Ground-state energy of soft matter in 3 dimensions with the flat-topped repulsion exp(−(r/1.5)⁶)

Identical classical particles lie in 3 dimensions at mean density 1, with the pair energy v(r) = exp(−(r/1.5)⁶). They may coincide. Bound e₀, the infimum of the energy per particle e over all periodic configurations, with any cell and any number of particles in it.

Bounds are rounded outwards (lower ones down, upper ones up). Unless stated otherwise, gaps come from the printed bounds, and shares of the gap are rounded so that they add up.

Poisson summation gives, for any smooth and rapidly falling radial h,
e = [ĥ(0) − h(0)]/2 + ½ Σ n (v − h)(r) + ½ Σ m ĥ(k),
where n is the mean number of partners at distance r, m ≥ 0 is the Bragg intensity at |k| > 0 (1 for each reciprocal vector of a lattice), and transforms use exp(−2πik·x). The first term is Cohn and Kumar's bound if h ≤ v and ĥ ≥ 0. Numerically v̂(0) = 12.53, and v̂ dips to −0.67 at k = 0.62, so h = v isn't allowed. The bcc crystal has its first Bragg shell at 1.122, and putting that at the dip would take (1.122/0.62)³ = 5.9 particles per site.

The best trial crystal from a wider scan, and four of its rivals, with each pair on a site costing v(0) = 1. Both v and e use the unrounded r, and e covers all shells, with the tail bounded.
crystal | per site | first three r (n) on other sites | v(r) | e, at most
fcc | 5 | 1.919 (60), 2.714 (30), 3.324 (120) | 0.0124, <10⁻¹², <10⁻¹² | 2.373
ideal hcp | 5 | 1.919 (60), 2.714 (30), 3.134 (10) | 0.0124, <10⁻¹², <10⁻¹² | 2.373
bcc | 5 | 1.866 (40), 2.154 (30), 3.047 (60) | 0.0246, 0.000154, <10⁻¹² | 2.495
fcc | 6 | 2.04 (72), 2.884 (36), 3.533 (144) | 0.00180, <10⁻¹², <10⁻¹² | 2.565
ideal hcp | 6 | 2.04 (72), 2.884 (36), 3.331 (12) | 0.00180, <10⁻¹², <10⁻¹² | 2.565

A certificate of degree 3. With x = 0.3πr² and y = πk²/0.3, the transform takes x, x², x³ times e⁻ˣ to 1.5 − y, 3.75 − 5y + y², 13.125 − 26.25y + 10.5y² − y³ times 0.3^(−3/2) e⁻ʸ. So
h = (0.998 + 0.122x + 0.0346x² − 0.0347x³) e⁻ˣ has
ĥ = 0.3^(−3/2) (0.8553125 + 0.615875y − 0.32975y² + 0.0347y³) e⁻ʸ.
Interval arithmetic proves h ≤ v and ĥ ≥ 0. It's nearly tight at r = 0 (v = 1.000, h = 0.9980), r = 1.94 (v = 0.009277, h = 0.009145) and k = 0.71 (ĥ = 0.00068). With ĥ(0) = 5.2053 it gives e₀ ≥ 2.10.

Higher degrees, verified in the same way, with the best of five widths. Gaps are relative to the upper bound. The shells (uncertified) are the first with a weight over 0.001 in the relaxed optimum, the cheapest n, m ≥ 0 that obey Poisson's formula to that degree. No configuration need have them.
degree | x/πr² | r (n) | k (m) | lower bound | gap | seconds (for that width)
3 | 0.3 | 0 (3.59), 1.941 (70.3) | 0.708 (16.3) | 2.117 | 11% | 0.04
7 | 0.3 | 0 (3.89), 1.943 (66.5), 3.28 (174) | 0.674 (13.6), 1.155 (44.2) | 2.241 | 5.6% | 0.04
15 | 0.25 | 0 (3.93), 1.944 (66.1), 3.19 (125) | 0.671 (13.4), 1.102 (25.7) | 2.255 | 5.0% | 0.07
27 | 0.5 | 0 (3.93), 1.943 (66.1), 3.185 (123) | 0.671 (13.4), 1.099 (24.9) | 2.255 | 5.0% | 0.1
41 | 0.8 | 0 (3.93), 1.943 (66.1), 3.184 (123) | 0.671 (13.4), 1.099 (24.9) | 2.255 | 5.0% | 0.2
So 2.255 ≤ e₀ ≤ 2.373.

The gap, from unrounded values, shell by shell in the best trial state:
shell | n or m | share of gap
r = 0 | 4 | under 0.1%
r = 1.919 | 60 | 8.2%
r = 2.714 | 30 | 34.2%
k = 0.638 | 8 | 22.2%
k = 0.737 | 6 | 28.5%
k = 1.042 | 12 | 3.2%
Farther shells supply 3.7%.

The last h also proves e₀ ≥ 2.755ρ − 0.5 at every density ρ. If no two particles are closer than r₀, h ≤ v is only needed beyond it, and degree 41 gives e ≥ 2.260 for r₀ = 0.05, e ≥ 2.274 for r₀ = 0.1 and e ≥ 2.389 for r₀ = 0.2. So no configuration that keeps all particles 0.2 apart can reach e₀.